Two-mode Rabi model with a Kerr term and a cross-Kerr term: bounds on ⟨b†b⟩

A doublet (σz = ±1, σ₊ = σ₋† = |↑⟩⟨↓|) couples to untruncated oscillators a and b. In units of a's quantum,
H = a†a + b†b + σz + 0.5a†²a² + 0.25a†a b†b + 0.25(ab + a†b†)(σ₊ + σ₋).
Enclose ⟨b†b⟩ in the lowest of the states that H connects to |0,0,↓⟩ (no quanta in a, none in b).

Bounds are rounded outwards (lower ones down, upper ones up), and pivots are rounded down. Widths come from the printed numbers.

abσ₊ annihilates |0,0,↓⟩, and a†b†σ₊ and a†b†σ₋ alternately generate |0,0,↓⟩, |1,1,↑⟩, |2,2,↓⟩, |3,3,↑⟩, |4,4,↓⟩, …. In this chain d(n) = ⟨n|H|n⟩ and β(n) = ⟨n−1|H|n⟩², counting sites from 0.
|2j,2j,↓⟩: d(2j) = 2j + 2j − 1 + 0.5(2j)(2j−1) + 0.25(2j)² = 3j² + 3j − 1, β(2j) = 0.0625(2j)².
|2j+1,2j+1,↑⟩: d(2j+1) = (2j+1) + (2j+1) + 1 + 0.5(2j+1)(2j) + 0.25(2j+1)² = 3j² + 6j + 3.25, β(2j+1) = 0.0625(2j+1)².
Thus d = −1, 3.25, 5, 12.25, 17, 27.25, 35, 48.25, … and β = 0, 0.0625, 0.25, 0.5625, 1, 1.5625, 2.25, 3.0625, ….

The lowest state is a trial state for H + εb†b, whose lowest level therefore obeys E(ε) ≤ E(0) + ε⟨b†b⟩. So E(0) is needed from above, and E(±ε) from below. The state ψ = (200, −12, 1) has Σψ² = 40145 and Σdψ² = −40000 + 468 + 5 = −39527, and the links subtract 2(2400√0.0625 + 12√0.25) ≥ 1212, so ⟨H⟩ ≤ (−39527 − 1212)/40145 ≤ −1.0147. Its own value of b†b, (144 + 2)/40145 ≈ 0.00364, is no bound.

For ε = 0.05, d(2j) = 3j² + 3.1j − 1 and d(2j+1) = 3j² + 6.1j + 3.3. For any weight q > 0, a link can lower the energy by at most qψ(n)² + (β/q)ψ(n−1)², by a completed square. So H ≥ diag R, with R(n) = d(n) − q(n) − β(n+1)/q(n+1) and q(0) = 0. The weights q(2j) = 2.5(2j) and q(2j+1) = 2.5(2j+1) give
R(2j) = 3j² + 3.1j − 1 − 2.5(2j) − 0.025(2j+1) = 3j² − 1.95j − 1.025,
R(2j+1) = 3j² + 6.1j + 3.3 − 2.5(2j+1) − 0.025(2j+2) = 3j² + 1.05j + 0.75.
Beyond site 3, R(n) ≥ R(4) = 7.075 ≥ x = −1.0148, so there the pivots of H − x, eliminated inwards by p(n) = d(n) − x − β(n+1)/p(n+1), are at least q(n). From q(4) = 10, rounding down:
p(3): 13.4148 − 1/10 → 13.3148
p(2): 6.1148 − 0.5625/13.3148 → 6.0725
p(1): 4.3148 − 0.25/6.0725 → 4.2736
p(0): 0.0148 − 0.0625/4.2736 → 0.0001
All are positive, so E(0.05) ≥ −1.0148.

For ε = −0.05, d(2j) = 3j² + 2.9j − 1 and d(2j+1) = 3j² + 5.9j + 3.2. The same q gives R(2j) = 3j² − 2.15j − 1.025 and R(2j+1) = 3j² + 0.85j + 0.65. Beyond site 3, R(n) ≥ R(4) = 6.675 ≥ x = −1.0151, and from q(4) = 10:
p(3): 13.1151 − 1/10 → 13.0151
p(2): 5.9151 − 0.5625/13.0151 → 5.8718
p(1): 4.2151 − 0.25/5.8718 → 4.1725
p(0): 0.0151 − 0.0625/4.1725 → 0.0001
So E(−0.05) ≥ −1.0151.

Hence ⟨b†b⟩ ≥ (−1.0148 + 1.0147)/0.05 = −0.002 (which is trivial) and ⟨b†b⟩ ≤ (−1.0147 + 1.0151)/0.05 = 0.008. With more digits in the energies, and ⟨b†b⟩ ≈ 0.00354 as the scale:
last site kept | ε | lower | upper | width/⟨b†b⟩
1 | ±0.1 | 0.0016 | 0.0054 | 1.1
1 | ±0.01 | −0.014 | 0.021 | 9.9
1 | ±0.001 | −0.17 | 0.18 | 99
3 | ±0.1 | 0.00345 | 0.00363 | 0.051
3 | ±0.01 | 0.003532 | 0.003551 | 0.0054
3 | ±0.001 | 0.003532 | 0.003551 | 0.0054
5 | ±0.1 | 0.00345 | 0.00363 | 0.051
5 | ±0.01 | 0.003532 | 0.003551 | 0.0054
5 | ±0.001 | 0.0035406 | 0.0035425 | 5.4e-4

The curvature −E″(0) ≈ 0.0017 adds about 0.0017|ε| to the width at small ε, while errors in the energies are divided by |ε|. From the row with last site 5 and ε = ±0.001, 0.0035406 ≤ ⟨b†b⟩ ≤ 0.0035425.